Rydberg blockade on a 26-site patch of the square lattice, at detuning Δ = 3

26 atoms sit on a square grid of spacing 1 (dots are empty):
  .  1  2  3  4  .
  5  6  7  8  9 10
 11 12 13 14 15 16
 17 18 19 20 21 22
  . 23 24 25 26  .
A radius of 1.6 blockades 77 pairs. No such pair may be doubly excited. In units of half the Rabi frequency, H = −Σ σˣᵢ − Δk on the allowed configurations, where k counts excited atoms and Δ = 3. Bound the lowest energy E₀.

Bounds, including those on Hψ/ψ, ⟨k⟩ and the cliques' levels, are rounded outwards (lower ones down, upper ones up). Widths come from the printed bounds.

Keeping the blockade only inside the cliques {1,2}, {3,4}, {5,6,11,12}, {7,8,13,14}, {9,10,15,16}, {17,18,23}, {19,20,24,25}, {21,22,26} enlarges the space, which can only lower the energy. Each clique is then a superatom whose drive grows as √size, with lowest level −(3 + √(9 + 4×4))/2 = −4, −(3 + √(9 + 4×3))/2 > −3.792 and −(3 + √(9 + 4×2))/2 > −3.562, so E₀ ≥ −4×4 − 2×3.792 − 2×3.562 = −30.708.

Off-diagonal elements are ≤ 0, so E₀ ≥ min Hψ/ψ for any ψ > 0 (Barta). The N(k) configurations with k excitations leave at most F(k) atoms free to be excited. Take ψ = 1.18ᵏ. Then Hψ/ψ (last column) is lowest for an excited set that leaves the most free:
k | N | such a set | its free atoms | F | −k/1.18 − 3k − 1.18F ≥
0 | 1 | {} | {1…26} | 26 | −30.68
1 | 26 | {1} | {3,4,8…26} | 21 | −28.63
2 | 248 | {5,17} | {2,3,4,7,8,9,10,13,14,15,16,19,20,21,22,24,25,26} | 18 | −28.94
3 | 1100 | {1,3,10} | {11,12,13,14,17…26} | 14 | −28.07
4 | 2379 | {1,3,10,22} | {11,12,13,14,17,18,19,20,23,24,25} | 11 | −28.37
5 | 2432 | {2,5,13,17,24} | {4,9,10,15,16,21,22,26} | 8 | −28.68
6 | 1086 | {1,3,10,14,22,25} | {11,12,17,18,23} | 5 | −28.99
7 | 182 | {1,3,10,11,22,23,25} | {13,14} | 2 | −29.3
8 | 6 | {1,3,10,11,13,22,23,25} | {} | 0 | −30.78
So this ψ gives E₀ ≥ −30.78. From above, ψ = 8.3ᵏ weights the rows by N×68.89ᵏ, mostly k = 6 (2.58%), k = 7 (29.76%) and k = 8 (67.58%). The unrounded weights give ⟨k⟩ ≥ 7.648, so E₀ ≤ −(3 + 2/8.3)⟨k⟩ ≤ −24.78.

Now let ψ be any function of k. Barta gives E₀ ≥ −29.29 if every ratio r(k) = ψ(k+1)/ψ(k) has F(k)r(k) ≤ 29.29 − 3k − k/r(k−1). Rounding each down:
  r(0) = 29.29/26 → 1.126
  r(1) = (29.29 − 3 − 1/1.126)/21 → 1.209
  r(2) = (29.29 − 6 − 2/1.209)/18 → 1.201
  r(3) = (29.29 − 9 − 3/1.201)/14 → 1.27
  r(4) = (29.29 − 12 − 4/1.27)/11 → 1.285
  r(5) = (29.29 − 15 − 5/1.285)/8 → 1.299
  r(6) = (29.29 − 18 − 6/1.299)/5 → 1.334
  r(7) = (29.29 − 21 − 7/1.334)/2 → 1.521
and finally 29.29 − 24 − 8/1.521 ≈ 0.030 ≥ 0. This is a tridiagonal eigenproblem with squared off-diagonals (k+1)F(k) = 26, 42, 54, 56, 55, 48, 35, 16. Rayleigh's upper bound replaces F(k) by its mean (k+1)N(k+1)/N(k), giving 26, 2²×248/26 ≈ 38.2, 3²×1100/248 ≈ 39.9, 4²×2379/1100 ≈ 34.6, 5²×2432/2379 ≈ 25.6, 6²×1086/2432 ≈ 16.1, 7²×182/1086 ≈ 8.21, 8²×6/182 ≈ 2.11.

Or each excited atom brings its own factor:
atoms | neighbours | factor | true occupation ≈
1, 4, 23, 26 | 1: {2,5,6,7} | 1.55 | 0.46
5, 10, 17, 22 | 5: {1,6,11,12} | 1.6 | 0.46
2, 3, 24, 25 | 2: {1,3,6,7,8} | 1.54 | 0.46
11, 16 | 11: {5,6,12,17,18} | 1.1 | 0.32
6, 9, 18, 21 | 6: {1,2,5,7,11,12,13} | 0.38 | 0.001
7, 8, 19, 20 | 7: {1,2,3,6,8,12,13,14} | 0.4 | 0.001
12, 15 | 12: {5,6,7,11,13,17,18,19} | 1.1 | 0.11
13, 14 | 13: {6,7,8,12,14,18,19,20} | 1.54 | 0.44
Of the 7460 configurations, none is worse than the first of these three:
  {5,7,9,17,19,21} excited, none free: −18 − 2/1.6 − 2/0.4 − 2/0.38 ≥ −29.514
  {2,5,9,13,17,21,24} excited, none free: −21 − 3/1.54 − 2/1.6 − 2/0.38 ≥ −29.462
  {1,8,10,12,20,22,23} excited, none free: −21 − 2/1.55 − 2/0.4 − 2/1.6 − 1/1.1 ≥ −29.450
So E₀ ≥ −29.514, against −30.78 with one factor.

Barta's and Rayleigh's bounds, each optimized separately, with parameters counted after symmetry and widths relative to the 2.8284 that driving provably gains below −24:
  ψ(k), from the two tridiagonal eigenvalues (8 parameters): [−29.2822, −24.9447], 153%
  a factor per excited atom (8 parameters): [−29.3972, −25.3373], 144%
  × a function of k (15 parameters, 0.1 s): [−28.0585, −25.4708], 91%
  × a factor per free atom (23 parameters, 0.2 s): [−27.1153, −26.4011], 25%
  × pair factors at distance 2 in the blockade graph (48 parameters, 1 s): [−27.0243, −26.6392], 14%
  eigenvector (all 7460 configurations): [−26.8285, −26.8284]

Eigenvectors also give E₀ ≥ −25.041 at Δ = 2.75 and −28.6429 at 3.25. By concavity in Δ, the ground state's ⟨k⟩ lies between 4(26.8284 − 25.041) = 7.1496 and 4(28.6429 − 26.8284) = 7.258. So a measurement finds one of the 6 maximum independent sets with probability ≥ ⟨k⟩ − 7 ≥ 0.1496 (numerically 0.44).